Ising model on the pyrochlore lattice, with J₁, J₂, J₃′, J₄ and h

The infinite pyrochlore lattice has sites (0,0,0), (1,1,0), (1,0,1), (0,1,1), repeated with periods (2,2,0), (2,0,2) and (0,2,2), with metric R² = x² + y² + z². Each site has a spin σ = ±1, and H = Σ J σᵢσⱼ − Σ h σᵢ, counting each pair once, with couplings labelled by symmetry class.

class | R² | example | pairs per site
1 | 2 | (0,0,0) to (1,1,0) | 3
2 | 6 | (0,0,0) to (2,−1,1) | 6
3′ | 8 | (0,0,0) to (2,2,0), a site at its midpoint | 3
4 | 10 | (0,0,0) to (−3,1,0) | 6

Bound the ground-state energy per site, E₀, for (J₁, J₂, J₃′, J₄, h) = (3, −1, 1, 1, 15), (12, 4, 2, 1, 53), (−5, 2, 2, −1, 4), (−6, 1, 1, 3, 11) and (6, −1, 1, −1, 20).

With spatial averages M = ⟨σ⟩ and C = ⟨σᵢσⱼ⟩, the energy per site is E = 3J₁C₁ + 6J₂C₂ + 3J₃′C₃′ + 6J₄C₄ − hM. An inequality that holds in every state of a small cluster can be averaged over all the cluster's symmetry images. That makes it a linear constraint on these moments in any configuration, periodic or not. Below, a, b, c, … are the values on a cluster's sites, in order, and brackets give the classes of their pairs. Each step adds a constraint that the last optimum violates, and minimizes E again. The steps were picked from a wider search, with the final certificate known.

For (3, −1, 1, 1, 15), E = −15M + 9C₁ − 6C₂ + 3C₃′ + 6C₄. Term by term, E ≥ −39 at the moments (M, C₁, C₂, C₃′, C₄) = (1, −1, 1, −1, −1).
On the pair a (0,0,0), b (1,1,0) [in class 1], L₁ = ⟨(1−a)(1−b)⟩ = 1 − 2M + C₁ ≥ 0. It was −2 at the last optimum; now linear programming gives E ≥ −24 at (0, −1, 1, −1, −1).
On the triangle a (2,1,−1), b (3,−1,0), c (0,0,0) [ab, ac in class 2; bc in 4], ⟨(b+c−a)²⟩ = 3 − 4C₂ + 2C₄ ≥ 1, as the sum is odd, so L₂ = 1 − 2C₂ + C₄ ≥ 0. It was −2; now E ≥ −18 at (0, −1, 0, −1, −1).
On (3,−1,0), (0,0,0), (2,2,0) [bc in 3′; ab, ac in 4], (a+b+c)² ≥ 1 gives L₃ = 1 + C₃′ + 2C₄ ≥ 0. It was −2; now E ≥ −15 at (0, −1, 1/2, −1, 0).
On (0,0,0), (1,1,0), (2,−1,1) [ab in 1; ac, bc in 2], (a+b−c)² ≥ 1 gives L₄ = 1 + C₁ − 2C₂ ≥ 0. It was −1; now E ≥ −27/2 at (1/2, 0, 1/2, −1, 0).
On (0,0,0), (2,2,0) [in class 3′], L₅ = ⟨(1−a)(1−b)⟩ = 1 − 2M + C₃′ ≥ 0. It was −1; now E ≥ −13 at (1/3, −1/3, 1/3, −1/3, −1/3).
On the tetrahedron a (0,0,0), b (−3,1,0), c (−3,0,1), d (0,1,1) [ad, bc in 1; ab, ac, bd, cd in 4], ⟨(a+b+c+d−1)²⟩ = 5 − 8M + 4C₁ + 8C₄ ≥ 1, so L₆ = 1 − 2M + C₁ + 2C₄ ≥ 0. It was −2/3; now E ≥ −12 at (0, −1, 0, −1, 0).
On the regular tetrahedron a (0,0,0), b (1,1,0), c (1,0,1), d (0,1,1) [all pairs in class 1], ⟨(a+b+c+d−1)²⟩ = 5 − 8M + 12C₁ ≥ 1, so L₇ = 1 − 2M + 3C₁ ≥ 0. It was −2; now E ≥ −21/2 at (1/2, 0, 1/2, 0, 0).
The certificate is E + 21/2 = (3/4)L₁ + 3L₂ + 3L₅ + (3/2)L₆ + (9/4)L₇, in which no term is negative. From above, a search of periodic cells suggests σ = −1 only at (0,0,0), (3,2,1), (1,3,2), (2,1,3), with periods (4,0,0), (0,4,0), (0,0,4) (16-site cell). Per cell 24 of 48, 24 of 96, 24 of 48 and 48 of 96 pairs are antiparallel, which matches the optimum, so E₀ = −21/2.
Relative to the ordering energy (a uniformly random configuration’s energy minus this one’s), 21/2, the gap went 271%, 129%, 71%, 43%, 29%, 24%, 14%, 0, and dropping one constraint reopens it to 4.8% (L₁), 29% (L₅), 14% (L₆) or 14% (L₇). Dropping just L₂ costs nothing. For general couplings the multipliers are (3h − 6J₁ − 6J₂ − 18J₃′ − 12J₄)/4 on L₁, −3J₂ on L₂, 3J₃′ on L₅, (3J₂ + 6J₄)/2 on L₆ and (6J₁ + 6J₃′ − h)/4 on L₇. Varying J₂ alone, the proof holds for −2 ≤ J₂ ≤ −1/2.

For (12, 4, 2, 1, 53), E = −53M + 36C₁ + 24C₂ + 6C₃′ + 6C₄. With L₁ to L₇, E ≥ −101/2 at (1/2, 0, −1, 0, 0).
On the tetrahedron a (−1,−1,0), b (0,0,0), c (1,0,1), d (0,1,1) [ab, bc, bd, cd in 1; ac, ad in 2], ⟨(a+b+c+d−1)²⟩ = 5 − 8M + 8C₁ + 4C₂ ≥ 1, so L₈ = 1 − 2M + 2C₁ + C₂ ≥ 0. It was −1; now E ≥ −35 at (1, 1, −1, 1, 0).
On the tetrahedron a (3,−1,0), b (2,2,0), c (1,0,1), d (4,1,1) [ac, ad, bc, bd in 2; ab, cd in 4], ⟨(a+b+c+d−1)²⟩ = 5 − 8M + 8C₂ + 4C₄ ≥ 1, so L₉ = 1 − 2M + 2C₂ + C₄ ≥ 0. It was −3; now E ≥ −137/5 at (1/5, −1/5, −1/5, −3/5, −1/5).
On a (2,1,−1), b (1,2,−1), c (0,0,0), d (1,1,0), e (2,2,0), f (1,0,1), g (0,1,1) [ab, ad, ae, bd, be, cd, cf, cg, de, df, dg, fg in 1; ac, af, bc, bg, ef, eg in 2; ag, bf, ce in 3′], ⟨(a+b+c+d+e+f+g−2)²⟩ = 11 − 28M + 24C₁ + 12C₂ + 6C₃′ ≥ 1, so L₁₀ = 5 − 14M + 12C₁ + 6C₂ + 3C₃′ ≥ 0. It was −16/5; now E ≥ −45/2 at (1/2, 0, 0, 2/3, 0).
On the sites of L₁₀, ⟨(a+b+c+2d+e+f+g−3)²⟩ = 19 − 48M + 36C₁ + 12C₂ + 6C₃′ ≥ 1, so L₁₁ = 3 − 8M + 6C₁ + 2C₂ + C₃′ ≥ 0. It was −1/3; now E ≥ −65/3 at (1/3, −1/9, −1/9, 5/9, −1/9).
The certificate is E + 65/3 = (7/3)L₇ + 6L₉ + (7/6)L₁₀ + (5/2)L₁₁. Take σ = −1 only where x − 2y − z ≡ 1, 3 mod 6 (12-site cell). Per cell 20 of 36, 40 of 72, 8 of 36 and 40 of 72 pairs are antiparallel, which matches the optimum, so E₀ = −65/3.
Relative to the ordering energy, 65/3, the gap went 133%, 62%, 26%, 3.8%, 0, and dropping one constraint reopens it to 62% (L₉), 16% (L₁₀) or 3.8% (L₁₁). Dropping just L₇ costs nothing. The simpler choice of σ = −1 only where x − y + z ≡ 2 mod 4 (4-site cell) has moments (1/2, 0, 0, 1, 0), so the certificate's nonzero term is L₁₀ = 1, and it lies (7/6)·1 = 7/6 above the lower bound.

For (−5, 2, 2, −1, 4), E = −4M − 15C₁ + 12C₂ + 6C₃′ − 6C₄. With L₁ to L₁₁, E ≥ −39 at (0, 1, −1, −1, 1).
On (−1,−1,0), (0,0,0), (1,0,1) [ab, bc in 1; ac in 2], (a−b+c)² ≥ 1 gives L₁₂ = 1 − 2C₁ + C₂ ≥ 0. It was −2; now E ≥ −160/7 at (−2/7, 0, −1, −1, 1).
On (3,−1,0), (0,0,0), (1,0,1) [bc in 1; ac in 2; ab in 4], (a−b+c)² ≥ 1 gives L₁₃ = 1 − C₁ + C₂ − C₄ ≥ 0. It was −1; now E ≥ −87/5 at (0, 1/5, −3/5, −1, 1/5).
On (2,2,0), (1,0,1), (3,1,2) [all pairs in class 2], (a+b+c)² ≥ 1 gives L₁₄ = 1 + 3C₂ ≥ 0. It was −4/5; now E ≥ −17 at (0, 1/3, −1/3, −1, 1/3).
On (0,0,0), (1,1,0), (2,2,0) [ab, bc in 1; ac in 3′], (a−b+c)² ≥ 1 gives L₁₅ = 1 − 2C₁ + C₃′ ≥ 0. It was −2/3; now E ≥ −43/3 at (1/3, 1/3, −1/3, −1/3, 1/3).
On the sites of L₁₀, ⟨(a+b+c−2d+e+f+g−1)²⟩ = 11 − 8M − 12C₁ + 12C₂ + 6C₃′ ≥ 1, so L₁₆ = 5 − 4M − 6C₁ + 6C₂ + 3C₃′ ≥ 0. It was −4/3; now E ≥ −14 at (0, 0, −1/3, −1, 2/3).
On the sites of L₃, (b+c−a)² ≥ 1 gives L₁₇ = 1 + C₃′ − 2C₄ ≥ 0. It was −4/3; now E ≥ −13 at (0, 1/3, −1/3, −1/3, 1/3).
The certificate is E + 13 = (9/2)L₁₂ + (1/2)L₁₄ + L₁₆ + 3L₁₇. Take σ = −1 only where y ≡ 0, 1 mod 4 (8-site cell). Per cell 8 of 24, 32 of 48, 16 of 24 and 16 of 48 pairs are antiparallel, which matches the optimum, so E₀ = −13.
Relative to the ordering energy, 13, the gap went 200%, 76%, 34%, 31%, 10%, 7.7%, 0, and dropping one constraint reopens it to 7.7% (L₁₄), 10% (L₁₆) or 7.7% (L₁₇). Dropping just L₁₂ costs nothing. For general couplings the multipliers are (6J₃′ + 6J₄ − 3J₁ − 3h)/2 on L₁₂, (3h − 12J₃′ − 12J₄)/2 on L₁₃, (J₁ + 4J₂ + 2J₃′ + 2J₄ − h)/2 on L₁₄, h/4 on L₁₆ and (12J₃′ − 3h)/4 on L₁₇. Varying J₄ alone, the proof holds for −3/2 ≤ J₄ ≤ −1. Below −3/2 the structure is beaten by σ = −1 only at (0,0,0), (3,3,0), (3,0,3), (0,3,3), with periods (4,0,0), (0,4,0), (0,0,4) (16-site cell), with moments (1/2, 1/2, 0, 0, 1/2).

For (−6, 1, 1, 3, 11), E = −11M − 18C₁ + 6C₂ + 3C₃′ + 18C₄. With L₁ to L₁₇, E ≥ −22 at (1/5, 3/5, 1/5, 1/5, −3/5).
On the sites of L₁₃, (a+b−c)² ≥ 1 gives L₁₈ = 1 − C₁ − C₂ + C₄ ≥ 0. It was −2/5; now E ≥ −83/4 at (1/4, 1/2, 0, 0, −1/2).
On a (3,0,−1), b (2,1,−1), c (1,2,−1), d (0,3,−1), e (0,0,0), f (3,3,0), g (1,0,1), k (0,1,1), l (3,2,1), m (2,3,1), o (2,0,2), p (3,1,2), r (0,2,2), s (1,3,2), add these lines, whose means follow the arrows:
  −3(o + p + r + s) − 6(a + d + e + f) → −36M
  −(go + kr + lp + ms) − 2(ab + cd + eg + ek + fl + fm) → −16C₁
  −(be + bf + bg + bl + ce + cf + ck + cm) → −8C₂
  3(eo + er + fp + fs) → 12C₃′
  7(ae + af + de + df) + 5(ao + ap + dr + ds) + 3(os + pr) + 2(gm + kl) + bo + bp + cr + cs → 62C₄
  2(ep + es + fo + fr) − (ak + am + dg + dl + el + em + fg + fk) → 0, in a further class 5, with R² = 14
  6ef − 6ad → 0, in a further class 7′, with R² = 18
Over 2¹⁴ states the least sum is −42, so L₁₉ = 21 − 18M − 8C₁ − 4C₂ + 6C₃′ + 31C₄ ≥ 0. It was −3; now E ≥ −431/22 at (−5/22, 4/11, −3/11, 9/11, −10/11).
On (3,0,−1), (0,0,0), (2,2,0) [ac in 2; bc in 3′; ab in 4], (a+b−c)² ≥ 1 gives L₂₀ = 1 − C₂ − C₃′ + C₄ ≥ 0. It was −5/11; now E ≥ −1319/68 at (−5/68, 27/68, −7/34, 8/17, −25/34).
On the tetrahedron a (0,1,1), b (0,0,0), c (3,−1,0), d (3,2,1) [ab in 1; bc, cd, da in 4], one of a = b, b ≠ c, c ≠ d, d ≠ a must fail. Their failure rates obey (1 − C₁)/2 + 3(1 + C₄)/2 ≥ 1, or L₂₁ = 2 − C₁ + 3C₄ ≥ 0. It was −41/68; now E ≥ −77/4 at (1/4, 1/2, 0, 1/2, −1/2).
The certificate is E + 77/4 = (247/328)L₉ + (555/82)L₁₂ + (173/328)L₁₉ + (27/164)L₂₀ + (10/41)L₂₁. Take σ = −1 only where x + y − z ≡ 0 mod 8 (8-site cell). Per cell 6 of 24, 24 of 48, 6 of 24 and 36 of 48 pairs are antiparallel, which matches the optimum, so E₀ = −77/4.
Relative to the ordering energy, 77/4, the gap went 14%, 7.8%, 1.8%, 0.76%, 0, and dropping one constraint reopens it to 0.74% (L₉), 19% (L₁₂), 7.8% (L₁₉) or 0.76% (L₂₁). Dropping just L₂₀ costs nothing. The simpler choice of σ = −1 only where x − y + z ≡ 2 mod 4 (4-site cell) has moments (1/2, 0, 0, 1, 0), so the certificate's nonzero terms are L₁₂ = 1, L₁₉ = 18 and L₂₁ = 2, and it lies (555/82)·1 + (173/328)·18 + (10/41)·2 = 67/4 above the lower bound.

For (6, −1, 1, −1, 20), E = −20M + 18C₁ − 6C₂ + 3C₃′ − 6C₄. With L₁ to L₂₁, E ≥ −16 at (1/2, 0, 1/2, 0, 1/2).
On a cluster of 12 sites, optimized weights (not listed), checked on all 2¹² states, give L₂₂ = 13 − 14M + 13C₁ − 8C₂ + 8C₃′ − 12C₄ ≥ 0. It was −4; now E ≥ −15 at (1/2, 0, 1/2, 1, 5/6).
On the tetrahedron a (0,0,0), b (2,2,0), c (1,0,1), d (0,1,1) [ac, ad, cd in 1; bc, bd in 2; ab in 3′], ⟨(a−b+c+d−1)²⟩ = 5 − 4M + 6C₁ − 4C₂ − 2C₃′ ≥ 1, so L₂₃ = 2 − 2M + 3C₁ − 2C₂ − C₃′ ≥ 0. It was −1; now E ≥ −14 at (1/2, 0, 1/2, 0, 1/6).
The certificate is E + 14 = 4L₁ + (3/2)L₇ + (1/2)L₂₂ + L₂₃. Take σ = −1 only at (0,0,0), (3,3,0), (4,1,1), (1,4,1), (3,0,3), (0,3,3), (1,1,4), with periods (4,−2,2), (2,4,−2), (−2,2,4) (28-site cell). Per cell 42 of 84, 48 of 168, 36 of 84 and 60 of 168 pairs are antiparallel, and the moments are (1/2, 0, 3/7, 1/7, 2/7), so −14 ≤ E₀ ≤ −97/7. The gap, (1/2)·(2/7) = 1/7, comes from L₂₂ = 2/7. The search did not close it.
Relative to the ordering energy, 97/7, the gap went 15%, 8.2%, 1.0%, and dropping one constraint widens it to 6.0% (L₁), 15% (L₂₂) or 8.2% (L₂₃). Dropping just L₇ costs nothing. The simpler choice of σ = −1 only where 5x + 3y + z ≡ 0 mod 12 (12-site cell) has moments (1/2, 0, 4/9, 1/9, 2/9), so the certificate's nonzero term is L₂₂ = 2/3, and it lies (1/2)·(2/3) = 1/3 above the lower bound.

The searches whose results were kept took 2 s.